First hole band in a continuum model of twisted bilayer MoSe₂ at 3°

Take a moiré period of 6.3 nm and a mass of 0.6 mₑ, rounded so that a wave p = (h, j), in reciprocal vectors 60° apart, costs 84|p|² = 84(h² + hj + j²) meV. Summing over g = (1, 0), (−1, 1), (0, −1), and with illustrative couplings, one valley's holes see −22 Σ cos(g·r + 145°) in layer 1 and −22 Σ cos(g·r − 145°) in layer 2. Tunnelling out of layer 2 multiplies by −13 Σ exp(iq·r), over q = (−1/3, −1/3), (2/3, −1/3), (−1/3, 2/3). Bloch vector k has p = k + G + K in layer 1 and k + G − K in layer 2, with K = (1/3, 1/3). G is any reciprocal vector. With bands E₁(k) ≤ E₂(k) ≤ …, bound the first one's width W and the gap Δ = min E₂ − max E₁, and test whether the band is topological.

Bounds not marked as approximate are rounded outwards (lower ones down, upper ones up), scaled squared distances up and margins down. Percentages and bounds on W and Δ come from the printed numbers.

The potential is at least −59.9 and the tunnelling at most 39 in norm, so H ≥ 84|p|² − 98.9. Using that on the waves beyond a cutoff, in the Schur complement, gives a lower matrix to set against Ritz's. At Γ and ±K, combine each wave with its turns by 120°, which takes (1, 0) to (−1, 1), and by 240°, weighted by 1, ωᵐ and ω²ᵐ, with ω = exp(2πi/3). H conserves this rotation index m, and the waves with |p|² ≤ 1/3 give these small matrices:

k | m | layer: diagonal entry | size of coupling | lowest level ≤ | with more waves
Γ | 0 | 1: 28 − 22 cos 145° ≈ 46.021; 2: 28 − 22 cos 145° ≈ 46.021 | 26 | 20.03 | [18.21, 18.22]
Γ | 1 | 1: 28 − 22 cos 265° ≈ 29.92; 2: 28 − 22 cos 265° ≈ 29.92 | 13 | 16.92 | [13.16, 13.17]
Γ | 2 | 1: 28 − 22 cos 25° ≈ 8.061; 2: 28 − 22 cos 25° ≈ 8.061 | 13 | −4.93 | [−6.79, −6.78]
K | 0 | 1: 28 − 22 cos 145° ≈ 46.02; 2: 0 | 13√3 | −9.18 | [−15.03, −15.02]
K | 1 | 1: 28 − 22 cos 25° ≈ 8.061 | – | 8.07 | [−0.01, 0.00]
K | 2 | 1: 28 − 22 cos 265° ≈ 29.92 | – | 29.92 | [22.60, 22.61]

Inversion with the layers swapped gives −K the levels of K, with the same m. In the whole zone |k| ≤ 1/√3, and one lower matrix serves for all levels below 10 if the omitted waves lie higher:

waves | omitted waves at least | upper − lower for E₁ and E₂ at the corners
24 | 84(√(13/3) − 1/√3)² − 98.9 ≈ 91 | up to about 1.0
42 | 84(√(19/3) − 1/√3)² − 98.9 ≈ 217 | up to about 0.031
72 | 84(√(31/3) − 1/√3)² − 98.9 ≈ 485 | up to about 8.8×10⁻⁵

The symmetry k → −k, the rotations and a mirror with complex conjugation leave 1/12 of the zone, a triangle with corners Γ = (0, 0), M = (1/2, 0) and K = (1/3, 1/3). Cut it into cells, and let μ ≤ E₁ be the lower matrix's least eigenvalue. For any point c, μ − 84|k − c|² is concave in k, so its least value at the corners bounds the whole cell. With rounded entries, four triangles give E₁ ≥ −15.59:

corners | μ there | c | 84 × squared distance to c | least difference
Γ, M, (1/6, 1/6) | −6.79, −12.86, −11.05 | (0.32, 0) | 8.61, 2.73, 2.17 | −15.59
(1/6, 1/6), (1/3, 1/12), K | −11.05, −12.43, −15.03 | (0.32, 0.28) | 4.52, 3.05, 0.32 | −15.57
(1/3, 1/12), (5/12, 1/6), K | −12.43, −14.09, −15.03 | (0.33, 0.27) | 2.88, 0.78, 0.36 | −15.39
(1/3, 1/12), M, (5/12, 1/6) | −12.43, −12.86, −14.09 | (0.43, 0.14) | 1.52, 1.24, 0.05 | −14.14

From above, freeze each cell's lowest state at its centre. Its energy is convex in k, so the corners prove E₁ ≤ −4.56:

corners | frozen state's energy there
Γ, (1/4, 0), (1/12, 1/12) | −4.56, −8.09, −7.70
(1/12, 1/12), (1/4, 0), (1/6, 1/6) | −7.26, −9.07, −10.27
(1/6, 1/6), M, K | −9.84, −10.48, −13.77
(1/4, 0), M, (1/6, 1/6) | −9.15, −11.42, −9.58

E₂ is bounded from below like E₁, after adding to the lower matrix a large multiple of the projector on the centre's lowest state, which has rank one. Conversely, E₁ ≤ −15.0291 at K, E₁ ≥ −6.7900 at Γ and E₂ ≤ −3.7625 at M, so Δ ≤ 3.0275 and W ≥ 8.2391. The slack is the distance to that, as a share of it. Now bisect the worst cell repeatedly, each half keeping its parent's bound if that is better. Here the corner values and distances aren't rounded.

triangles, at most | min E₁ ≥ | max E₁ ≤ | min E₂ ≥ | W ≤ | slack | time
4 | −15.51 | −4.56 | −5.39 | 10.95 | 33% | 0.2 s
16 | −15.0334 | −6.7893 | −3.7938 | 8.2441 | 0.061% | 0.8 s
64 | −15.0334 | −6.7893 | −3.7626 | 8.2441 | 0.061% | 1.8 s

So 8.2391 ≤ W ≤ 8.2441 and 3.0267 ≤ Δ ≤ 3.0275 meV. The band is isolated, with Δ/W ≥ 0.36, and has m = 2, 0 and 0 at Γ, K and −K. Up to sign, their sum is the Chern number modulo 3, so it isn't zero.

As the tunnelling varies from its 13 meV, these are the lowest state's m and the least margin by which it lies below the next:

tunnelling | Γ | K | −K
2 | 2, by 2.4 | 0, by 11 | 0, by 11
5 | 2, by 6.1 | 0, by 12 | 0, by 12
12 | 2, by 14 | 0, by 14 | 0, by 14
30 | 2, by 7.4 | 0, by 25 | 0, by 25